A one-dimensional complex A₂B₂C with contact forces

The real line holds two bosons A of mass 1 and charge −1, two bosons B of mass 4 and charge 1 and one particle C of mass 2 and charge 1. H = Σpᵢ²/2mᵢ + Σgᵢⱼδ(xᵢ − xⱼ) over ten pairs (ħ = 1), with the charges' products g(AA) = 1, g(AB) = −1, g(AC) = −1, g(BB) = 1 and g(BC) = 1. Is A₂B₂C stable, and where is the bottom E of its spectrum?

Decimal bounds are rounded outwards (lower ones down, upper ones up). Percentages come from the printed bounds.

A pair of reduced mass μ has the cusp exp(−κ|x|), with κ = −μg: κ(AA) = −1 × 1/2 = −1/2, κ(AB) = 1 × 4/5 = 4/5, κ(AC) = 1 × 2/3 = 2/3, κ(BB) = −1 × 2 = −2 and κ(BC) = −1 × 4/3 = −4/3. So AB is bound at −½ × 4/5 × 1 = −2/5 and AC is bound at −½ × 2/3 × 1 = −1/3.

Hall–Post: the internal kinetic energy is the sum of the pairs' relative ones with weights (mᵢ + mⱼ)/12, and each weight divides that pair's energy. Dropping the AA, BB and BC repulsion leaves E ≥ −4 × (2/5)/(5/12) − 2 × (1/3)/(1/4) = −488/75 ≥ −6.5067.

Barta: E is at least the least Hψ/ψ of any positive ψ. The product ψ of the ten cusps cancels every δ, and decays in each gap at the rate a = Σκ of the pairs spanning it. With vᵢ = −∂ᵢ ln ψ/mᵢ, the 16 orderings up to reflection have
ordering | a | v | Hψ/ψ = −Σ½mv²
AABBC | 53/30, 68/15, −2/5, −4/3 | −53/30, −83/30, 37/30, 7/30, −2/3 | −539/60
AABCB | 53/30, 68/15, −2/5, −26/15 | −53/30, −83/30, 37/30, 2/3, −13/30 | −37/4
AACBB | 53/30, 68/15, 8/15, −26/15 | −53/30, −83/30, 2, 17/30, −13/30 | −1873/180
ABABC | 53/30, −47/30, −2/5, −4/3 | −53/30, 5/6, −7/6, 7/30, −2/3 | −251/60
ABACB | 53/30, −47/30, −2/5, −26/15 | −53/30, 5/6, −7/6, 2/3, −13/30 | −89/20
ABBAC | 53/30, −47/30, −9/10, −4/3 | −53/30, 5/6, −1/6, 13/30, −2/3 | −1063/300
ABBCA | 53/30, −47/30, −9/10, 53/30 | −53/30, 5/6, −1/6, −4/3, 53/30 | −1903/300
ABCAB | 53/30, −47/30, −47/30, −26/15 | −53/30, 5/6, 0, 1/6, −13/30 | −601/180
ABCBA | 53/30, −47/30, −47/30, 53/30 | −53/30, 5/6, 0, −5/6, 53/30 | −5309/900
ACABB | 53/30, −9/10, 8/15, −26/15 | −53/30, 4/3, −43/30, 17/30, −13/30 | −323/60
ACBAB | 53/30, −9/10, −47/30, −26/15 | −53/30, 4/3, 1/6, 1/6, −13/30 | −227/60
BAABC | −26/15, −47/30, −2/5, −4/3 | 13/30, −1/6, −7/6, 7/30, −2/3 | −487/300
BAACB | −26/15, −47/30, −2/5, −26/15 | 13/30, −1/6, −7/6, 2/3, −13/30 | −189/100
BABAC | −26/15, −47/30, −9/10, −4/3 | 13/30, −1/6, −1/6, 13/30, −2/3 | −59/60
BACAB | −26/15, −47/30, −47/30, −26/15 | 13/30, −1/6, 0, 1/6, −13/30 | −701/900
BBAAC | −26/15, 8/15, −9/10, −4/3 | 13/30, −17/30, 43/30, 13/30, −2/3 | −31/12
The least value, in AACBB, proves E ≥ −1873/180 ≥ −10.4056. The rate between B and A₂BC is −26/15, so ψ is not normalizable and is no trial state.

The v need not be a gradient. Squaring ∂ᵢ + mᵢvᵢ proves E ≥ −max Σ½mv² whenever the separation speeds of two neighbours, before and after their exchange, add up to at least −2g: −2 for AA, 2 for AB, 2 for AC, −2 for BB and −2 for BC. The optimum rounds to this, with v reversed and negated in mirror images.
ordering | v | Σ½mv²
AABBC | −0.6, −1.6, 0.55, 0, 0 | 2.065
AABCB | −0.64, −1.58, 0.53, 0.04, −0.01 | 2.0166
AACBB | −0.46, −1.46, 0.95, 0, 0 | 2.0741
ABABC | −1.39, −0.23, −0.38, 0.68, 0 | 2.06885
ABACB | −1.36, −0.14, −0.24, 1.02, 0.03 | 2.035
ABBAC | −1.27, 0.32, −0.47, 0.47, 0.72 | 2.0819
ABBCA | −1.3, 0.32, 0, −0.58, 1.17 | 2.07065
ABCAB | −1.42, 0.17, −0.68, 0.08, 0.5 | 2.0316
ABCBA | −1.28, 0.31, 0, −0.31, 1.28 | 2.0228
ACABB | −1.36, −0.26, −0.67, 0.65, 0 | 2.06185
ACBAB | −1.13, 0.56, −0.55, 0.13, 0.51 | 2.0857
BAABC | −0.6, 0.24, −0.76, 0.72, 0 | 2.0744
BAACB | −0.51, 0.29, −0.68, 1.09, 0.05 | 1.98655
BABAC | −0.68, −0.27, 0.11, 0.63, 0.94 | 2.0675
BACAB | −0.67, −0.24, 0, 0.24, 0.67 | 1.8532
BBAAC | 0, −0.66, 0.96, −0.04, 0.86 | 2.0724
In ABBCA, for instance, AB has 1.62 + 0.38 = 2 with BABCA, BB has 2 × (−0.32) = −0.64, BC has −0.58 − 0.31 = −0.89 with ABCBA and CA has 1.75 + 0.25 = 2 with ABBAC. Hence E ≥ −2.0857.

For an upper bound, let the rate in a gap depend freely on the two groups that it separates: a = 1.4 for A–AB₂C, 0.83 for B–A₂BC, 0.58 for C–A₂B₂, 3.5 for A₂–B₂C, 0.86 for AB–ABC, 0.92 for AC–AB₂, 2.1 for B₂–A₂C and 1.8 for BC–A₂B.
ordering | probability, rounded to sum to 1 | v | Σ½mv² | contacts Σga
AABBC | 0.0140 | −1.4, −2.1, 0.425, 0.305, 0.29 | 3.816 | 1.4 − 3.5 + 1.8 + 0.58 = 0.28
AABCB | 0.0097 | −1.4, −2.1, 0.425, 0.485, 0.2075 | 3.868 | 1.4 − 3.5 + 1.8 + 0.83 = 0.53
AACBB | 0.0084 | −1.4, −2.1, 0.7, 0.3175, 0.2075 | 3.963 | 1.4 − 3.5 + 2.1 + 0.83 = 0.83
ABABC | 0.0568 | −1.4, 0.135, −0.94, 0.305, 0.29 | 1.728 | −1.4 − 0.86 − 1.8 + 0.58 = −3.48
ABACB | 0.0397 | −1.4, 0.135, −0.94, 0.485, 0.2075 | 1.780 | −1.4 − 0.86 − 1.8 + 0.83 = −3.23
ABBAC | 0.1111 | −1.4, 0.135, −0.015, 0.34, 0.29 | 1.159 | −1.4 + 0.86 − 0.92 − 0.58 = −2.04
ABBCA | 0.0460 | −1.4, 0.135, −0.015, −0.24, 1.4 | 2.055 | −1.4 + 0.86 + 0.92 − 1.4 = −1.02
ABCAB | 0.0831 | −1.4, 0.135, 0, 0.03, 0.2075 | 1.103 | −1.4 + 0.86 − 0.86 − 0.83 = −2.23
ABCBA | 0.0246 | −1.4, 0.135, 0, −0.135, 1.4 | 2.033 | −1.4 + 0.86 + 0.86 − 1.4 = −1.08
ACABB | 0.0318 | −1.4, 0.24, −1.18, 0.3175, 0.2075 | 2.022 | −1.4 − 0.92 − 2.1 + 0.83 = −3.59
ACBAB | 0.0777 | −1.4, 0.24, 0.015, 0.03, 0.2075 | 1.125 | −1.4 + 0.92 − 0.86 − 0.83 = −2.17
BAABC | 0.0958 | −0.2075, −0.03, −0.94, 0.305, 0.29 | 0.7985 | −0.83 + 0.86 − 1.8 + 0.58 = −1.19
BAACB | 0.0669 | −0.2075, −0.03, −0.94, 0.485, 0.2075 | 0.8497 | −0.83 + 0.86 − 1.8 + 0.83 = −0.94
BABAC | 0.1875 | −0.2075, −0.03, −0.015, 0.34, 0.29 | 0.2289 | −0.83 − 0.86 − 0.92 − 0.58 = −3.19
BACAB | 0.0701 | −0.2075, −0.03, 0, 0.03, 0.2075 | 0.1731 | −0.83 − 0.86 − 0.86 − 0.83 = −3.38
BBAAC | 0.0768 | −0.2075, −0.3175, 1.18, 0.34, 0.29 | 1.126 | 0.83 − 2.1 + 0.92 − 0.58 = −0.93
The unrounded entries give E ≤ −1.0767, and sums of 3, 8 and 24 such functions, with identical particles told apart and then symmetrized, give −1.1345, −1.2369 and −1.2887 (4.4 s).

Against E ≤ −1.2887, relative gaps are 405% for Hall–Post, 707% for Barta and 61% for the unrounded v, whose bound is −2.0727 (50 ms). Dropping the AA repulsion lowers that to −2.565. Dropping the BB repulsion lowers that to −2.320. Dropping the BC repulsion lowers that to −2.498.

The same bound on the fragments gives thresholds of at least −1.4596 for C + A₂B₂, at least −1.2574 for B + A₂BC, at least −1.2570 for AC + AB₂, at least −1.2354 for A + AB₂C, at least −1.1840 for AB + ABC, at least −0.6004 for BC + A₂B, at least −0.5359 for B₂ + A₂C and 0 for A₂ + B₂C. The upper bound is not below the value for C + A₂B₂, so stability is left open.